Second-order bounds on the occupation of 5π in ClBS

ClBS is linear, in the order Cl–B–S along z. It has Cl–B = 1.69 Å and B–S = 1.62 Å. Ĥ is the Coulomb Hamiltonian of 16 electrons (22 more are frozen) in 11 orbitals: 8σ² 9σ² 10σ² 3π⁴ 11σ² 4π⁴ of Hartree–Fock (RHF) in cc-pVDZ, and the lowest 3 of the 4 virtual combinations closest to the STO-3G space. Its rounded integrals define a finite-basis problem, not the continuum one. Energies are in Eh, with totals counted from E(RHF) = −881.786 Eh. The Fock levels are 8σ −1.177 (84% on Cl), 9σ −0.970 (70% on S), 10σ −0.673 (71% on Cl), 3π −0.546 (86% on Cl), 11σ −0.529 (73% on S), 4π −0.394 (75% on S), 5π 0.201 (72% on B) and 12σ 0.311 (56% on B). Percentages are uncertified weights of orbitals on atoms and, below, of vectors in excitations i → a of the RHF determinant (only the largest are listed).

ψ is the lowest of 2377 ¹A₁ states (in C₂v), and A is the occupation of 5π, the number of electrons in that shell. Operators are projected on these states. Enclose ⟨A⟩ in ψ with a width quadratic in the error of the trial states φ: configuration interaction truncated by excitation rank. A sharp floor under the second level may be used. Bounds are rounded outwards. Widths are taken from the printed bounds; other table entries, intermediate steps and diagnostics use unrounded values.

As exceptions, shares of the width and ratios quoted in the text come from the printed numbers. The bound s on the sine of φ's angle to ψ is rounded up.

The one-electron matrix of A has the rounded eigenvalues 0 (×9), 1 (×2). Filling the unrounded ones from either end with 8 pairs gives A₋ = 0 ≤ A ≤ A₊ = 4. The second ¹A₁ level (91% 4π → 5π), rounded down, is β = 0.216. A verified Cholesky factorization of Ĥ − β plus a rank-one term proves that only ψ lies below it (this step needs the whole matrix, and is not timed below). Let E and a be the means in φ, r = (Ĥ − E)φ, σ = ‖r‖ and f = (A − a)φ. By Temple and Eckart, the sine of φ's angle to ψ is at most s = σ/√(σ² + (β − E)²).

For x ⊥ φ, subtracting [Ĥ, |x⟩⟨φ| − |φ⟩⟨x|] from A leaves ⟨A⟩ unchanged since ψ is an eigenstate (the hypervirial theorem). In φ, the mean becomes a′ = a − 2⟨r, x⟩ and the spread ρ = ‖f − Kx‖, where K is Ĥ − E projected off φ. Splitting ψ along and across φ then puts ⟨A⟩ between a′ ∓ 2sρ + s²(A∓ − a′ ∓ 2σ‖x‖), and solving Kx ≈ f removes the term linear in s.

CISDTQ has E = −0.0588 and σ = 0.01967, so s = 0.01967/√(0.01967² + 0.2748²) ≈ 0.0714. It has a = 0.0863, ‖f‖ = 0.3889 and ⟨r, f⟩ = 0. On f, K has mean 0.97876 and root mean square 1.0468, so the best multiple is x = (0.97876/1.0468²) f = 0.893 f, with ρ = 0.3889×√(1 − (0.97876/1.0468)²) ≈ 0.138. With x minimizing ρ among m vectors f, Kf, …:
m | ms | ρ | ‖x‖ | a′ | 2sρ | lower | upper
0 | – | 0.389 | 0 | 0.0863 | 0.0555 | 0.03 | 0.17
1 | 17 | 0.138 | 0.347 | 0.0863 | 0.0197 | 0.066 | 0.127
2 | 31 | 0.0830 | 0.407 | 0.0871 | 0.0118 | 0.074 | 0.120
4 | 50 | 0.0366 | 0.455 | 0.0868 | 0.00522 | 0.081 | 0.113
8 | 72 | 0.00694 | 0.482 | 0.0868 | 0.000991 | 0.085 | 0.108
16 | 110 | 0.000168 | 0.485 | 0.0868 | 2.40×10⁻⁵ | 0.086 | 0.107

At m = 8 the bounds are 0.0868 − 0.000991 − 0.00510×(0.087 + 0.019) and 0.0868 + 0.000991 + 0.00510×(3.913 + 0.019). The two terms in ρ are then 8.6% of the width, against 79% at m = 0. The last x is 55% 4π² → 5π², 15% 4π → 5π and 5.5% 4π³ → 5π³, and its largest contributions to a′ − a are 0.00016 (11σ 4π⁴ → 5π⁴ 12σ), 6.6×10⁻⁵ (11σ² 4π³ → 5π³ 12σ²) and 3.7×10⁻⁵ (9σ 4π⁴ → 5π⁴ 12σ).

Diagonalization gives 0.08698, from which these errors are counted. Each row uses the first m within 15% of its best width, and the last column divides its width by 0.0870, the distance from RHF's 0 to the uncertified true 0.0870 (A₋ or A₊ marks a bound no better than that):
φ | dimension | σ | s | error of a | of the last a′ | width at m = 0 | m used | lower | upper | relative width
RHF | 1 | 0.268 | 0.779 | −0.087 | −0.087 | 2.5 | 0 | A₋ | 2.5 | 29
CISD | 97 | 0.0997 | 0.347 | −0.017 | −0.0063 | 0.78 | 4 | 0.03 | 0.60 | 6.6
CISDT | 449 | 0.0527 | 0.190 | −0.0044 | −0.0015 | 0.37 | 8 | 0.07 | 0.23 | 1.8
CISDTQ | 1281 | 0.0197 | 0.0714 | −0.00068 | −0.00015 | 0.14 | 8 | 0.085 | 0.108 | 0.26
CISDTQ5 | 2049 | 0.00365 | 0.0133 | −2.3×10⁻⁵ | −4.3×10⁻⁶ | 0.023 | 16 | 0.08695 | 0.08768 | 0.0084

For RHF the commutator gains less than 15%. From CISD to CISDTQ5, s falls 26-fold, the plain width 34-fold and the corrected one 780-fold. The largest changes of occupation from RHF are 10σ −0.013, 3π −0.016, 4π −0.067, 5π +0.087 and 12σ +0.023 (uncertified).

Changing Cl–B from 1.69 Å, with new orbitals, CISDTQ5 gives:
Cl–B | RHF | range | s | m | ρ | a′ | lower | upper
1.50 Å | 0 | [0, 4] | 0.013 | 16 | 0.00012 | 0.07966 | 0.07964 | 0.08030
2.00 Å | 0 | [0, 4] | 0.015 | 16 | 0.00022 | 0.09666 | 0.09663 | 0.09751
2.30 Å | 0 | [0, 4] | 0.018 | 16 | 0.00024 | 0.1024 | 0.1023 | 0.1036
2.70 Å | 0 | [0, 4] | 0.024 | 16 | 0.00049 | 0.1063 | 0.1062 | 0.1086

So ⟨A⟩ rises at each step from 1.50 Å to 2.70 Å.